Critical couplings of the finite-range well (1 − r²)/r in two dimensions, from Birman–Schwinger traces

In the continuum in two dimensions, H = −∇² − g v(r) (ħ = 1, mass ½), with v(r) = (1 − r²)/r for r < 1 and v = 0 beyond. Bound states with |m| = 1 appear at couplings g₁ < g₂ < …. Bound the first two from the sums Tₙ = Σⱼ gⱼ⁻ⁿ, then repeat for |m| = 2 and for |m| = 3.

Bounds are rounded outwards (lower ones down, upper ones up). Percentages come from the printed numbers.

At zero energy the radial function is r f, with f″ + 3f′/r = −g v f and f(0) = 1. It joins 1/r at r = 1 when the Jost function D(g) = f(1) + f′(1)/2 vanishes. In f = Σ(−g)ⁿfₙ, with f₀ = 1, the step from v fₙ to fₙ₊₁ turns r^p into r^(p+2)/((p + 2)(p + 4)). With D = Σ(−g)ⁿdₙ, so that dₙ₊₁ = ∫₀¹ r v fₙ dr/2:

v f₀ = 1/r − r
f₁ = r/3 − r³/15
d₁ = 1/2 − 1/6 = 1/3 ≈ 0.3333333
v f₁ = 1/3 − 2r²/5 + r⁴/15
f₂ = r²/24 − r⁴/60 + r⁶/720
d₂ = 1/12 − 1/20 + 1/180 = 7/180 ≈ 0.03888889
v f₂ = r/24 − 7r³/120 + 13r⁵/720 − r⁷/720
f₃ = r³/360 − r⁵/600 + 13r⁷/45360 − r⁹/71280
d₃ = 1/144 − 7/1200 + 13/10080 − 1/12960 = 527/226800 ≈ 0.002323633
v f₃ = r²/360 − r⁴/225 + 443r⁶/226800 − 5r⁸/16632 + r¹⁰/71280
f₄ = r⁴/8640 − r⁶/10800 + 443r⁸/18144000 − r¹⁰/399168 + r¹²/11975040
d₄ = 1/2880 − 1/2700 + 443/3628800 − 1/66528 + 1/1710720 = 10117/119750400 ≈ 0.00008448406
d₅ = 25279/12231648000, d₆ ≈ 3.634405×10⁻⁸

Decimals are shown rounded, and later steps use unrounded values. D is the determinant Π(1 − g/gⱼ) of a positive kernel, so T₁ = d₁, T₂ = d₁T₁ − 2d₂, and so on by Newton's identities:

T₂ = 1/9 − 7/90 = 1/30 ≈ 0.03333333
T₃ = 1/90 − 7/540 + 527/75600 = 43/8400 ≈ 0.005119048
T₄ = 43/25200 − 7/5400 + 527/680400 − 10117/29937600 = 1207/1425600 ≈ 0.0008466611
T₅ ≈ 0.0001427728, T₆ ≈ 0.00002421471

Positivity means Tₙ^(−1/n) < g₁ < Tₙ₋₁/Tₙ. By Bonferroni's inequalities, the first zero of D cut off at order n is a lower bound for odd n and an upper one for even n. A validated node count gives 5.88047 < g₁ < 5.88048, and brackets give each printed bound's relative error, from the middle of that interval.

n | Tₙ^(−1/n) | Tₙ₋₁/Tₙ | zero at order n
1 | 3.00 (49%) | none | 3.00 (49%)
2 | 5.47 (7.0%) | 10.00 (70%) | none
3 | 5.802 (1.3%) | 6.52 (11%) | 5.12 (13%)
4 | 5.862 (0.31%) | 6.05 (2.9%) | 6.19 (5.3%)
5 | 5.8758 (0.080%) | 5.931 (0.86%) | 5.857 (0.40%)
6 | 5.8792 (0.022%) | 5.897 (0.28%) | 5.8824 (0.033%)

Four traces also define a 2×2 Ritz problem, (T₁ − gT₂)(T₃ − gT₄) = (T₂ − gT₃)², or g² − (2338420/42277)g + 12474000/42277 = 0. Its roots G₁ ≈ 5.98114 and G₂ ≈ 49.331 give g₁ ≤ 5.99, 1.5 times closer than T₃/T₄, and g₂ ≤ 49.4. Taking G₂⁻⁴ ≈ 1.69×10⁻⁷ out of T₄ raises that trace's bound from 5.86236 to g₁ ≥ 5.86265, which removes 1.6% of its error. Taking G₁⁻² ≈ 0.027953 out of T₂ gives g₂ ≥ 13.6, which is 24% below the node count's g₂ ≈ 17.910.

For |m| = 2, the divisor is (p + 2)(p + 6) and D = f(1) + f′(1)/4:
v f₀ = 1/r − r
f₁ = r/5 − r³/21
d₁ = 1/4 − 1/12 = 1/6 ≈ 0.1666667
v f₁ = 1/5 − 26r²/105 + r⁴/21
f₂ = r²/60 − 13r⁴/1680 + r⁶/1260
d₂ = 1/40 − 13/840 + 1/504 = 29/2520 ≈ 0.01150794
v f₂ = r/60 − 41r³/1680 + 43r⁵/5040 − r⁷/1260
f₃ = r³/1260 − 41r⁵/75600 + 43r⁷/388080 − r⁹/147420
d₃ = 1/720 − 41/33600 + 43/141120 − 1/45360 = 1433/3175200 ≈ 0.0004513102
d₄ ≈ 0.00001154939
T₂ = 1/36 − 29/1260 = 1/210 ≈ 0.004761905
T₃ = 1/1260 − 29/15120 + 1433/1058400 = 9/39200 ≈ 0.0002295918
T₄ = 3/78400 − 29/529200 + 1433/19051200 − 125857/2724321600 = 11339/908107200 ≈ 0.00001248641
Then g² − 146.4087g + 2310.699 = 0, so 16.82 ≤ g₁ ≤ 18.00 and, from T₃, 25.8 ≤ g₂ ≤ 128.5.

For |m| = 3, the divisor is (p + 2)(p + 8) and D = f(1) + f′(1)/6:
v f₀ = 1/r − r
f₁ = r/7 − r³/27
d₁ = 1/6 − 1/18 = 1/9 ≈ 0.1111111
v f₁ = 1/7 − 34r²/189 + r⁴/27
f₂ = r²/112 − 17r⁴/3780 + r⁶/1944
d₂ = 1/84 − 17/2268 + 1/972 = 37/6804 ≈ 0.005437978
v f₂ = r/112 − 29r³/2160 + 341r⁵/68040 − r⁷/1944
f₃ = r³/3024 − 29r⁵/118800 + 341r⁷/6191640 − r⁹/262440
d₃ = 1/2016 − 29/64800 + 341/2857680 − 1/104976 = 20357/128595600 ≈ 0.0001583025
d₄ ≈ 3.116586×10⁻⁶
T₂ = 1/81 − 37/3402 = 5/3402 ≈ 0.001469724
T₃ = 5/30618 − 37/61236 + 20357/42865200 = 1457/42865200 ≈ 0.00003399028
T₄ ≈ 3.77669739×10⁻⁶ − 7.99232460×10⁻⁶ + 0.00001758916237 − 0.00001246634212 ≈ 9.071930×10⁻⁷
Then g² − 285.6597g + 9082.882 = 0, so 32.4 ≤ g₁ ≤ 36.5 and, from T₃, 42.1 ≤ g₂ ≤ 250.

In these two cases node counts give g₁ ≈ 17.070 and 33.418, and g₂ ≈ 35.707 and 58.604, so g₂/g₁ goes from 3.05 to 2.09 and 1.75. Bargmann's 1/T₁ now falls short of g₁ by 65% and 73%, and T₂^(−1/2) by 15% and 22%. These intervals don't order the second |m| = 1 level and the first |m| = 3 level, which the node count puts at g ≈ 17.910 and 33.418.